The best order of 5 unequal line charges in a quartic well

5 classical particles move on the x axis: 1 of kind A (charge q = 1, trap energy 0.25x⁴) and 4 of kind B (charge q = 3, trap energy 0.75x⁴). A pair at distance r adds −qq′ ln r. Find the order in the ground state, and enclose its energy E₀.

Bounds, including the cost of other orders, are rounded outwards (lower ones down, upper ones up), and the closest rival's energy down and its slack up. Percentages come from the printed bounds.

In a fixed order each pair energy is convex in x′ − x, so it lies above its tangent at trial positions, a constant force qq′/r. The particles then decouple. With G the net force on one from the others, minimizing qx⁴/4 − Gx gives E ≥ E_trial − Σ [qx⁴/4 − Gx + ¾(G⁴/q)^(1/3)] for that whole order. Take BBABB at −1.8, −0.9, 0, 0.9, 1.8. For each later particle, a row gives the distance, the pair energy and the force on that particle.
B₁ | 0.9, 0.94824, 10 | 1.8, −1.76336, 1.667 | 2.7, −8.93927, 3.333 | 3.6, −11.5284, 2.5
B₂ | 0.9, 0.31608, 3.333 | 1.8, −5.29008, 5 | 2.7, −8.93927, 3.333
A₃ | 0.9, 0.31608, 3.333 | 1.8, −1.76336, 1.667
B₄ | 0.9, 0.94824, 10
particle | G | qx³ | slack
B₁ | −17.5 | −17.496 | 2.74×10⁻⁷
B₂ | −1.666 | −2.187 | 0.0197
A₃ | 0 | 0 | 0
B₄ | 1.666 | 2.187 | 0.0197
B₅ | 17.5 | 17.496 | 2.74×10⁻⁷
The rows' pair energies sum to −21.28279 − 13.91327 − 1.44728 + 0.94824, and the trap adds 16.73055. The minimum for BBABB is therefore in [−19.004, −18.964].

trial for BBABB | lower | upper | gap/(Σ_pairs qq′)
equal spacing 0.9 from −1.8, matched to the equilibrium | −19.004 | −18.964 | 0.061%
equilibrium rounded to 0.1 | −19.004 | −18.964 | 0.061%
equilibrium rounded to 0.01 | −18.9755 | −18.9738 | 0.0026%
equilibrium rounded to 0.001 | −18.974699 | −18.974653 | 7.0×10⁻⁵%
Here Σ_pairs qq′ = 66.

The closest rival, BABBB, taken at −1.8, −1.18, −0.44, 0.87, 1.79, has the unbalanced forces 0.162, −0.046, 0.021, −0.054, 0.13, so it can't go below its energy less its slack, −18.574 − 0.002 = −18.576. Certifying all 3 orders (up to reflection) at their equilibria, in interval arithmetic, took under 0.01 s.
rank | order | spacings | E, at least
1 | BBABB | 0.92, 0.88, 0.88, 0.92 | −18.974665
2 | BABBB | 0.62, 0.74, 1.31, 0.92 | −18.575
3 | ABBBB | 0.58, 1.04, 1.32, 0.93 | −18.433
The first equilibrium's energy is at most −18.974664. So −18.974665 ≤ E₀ ≤ −18.974664, and the ground state is BBABB. Any inequivalent order costs at least 0.39 more, about 0.59% of Σ_pairs qq′.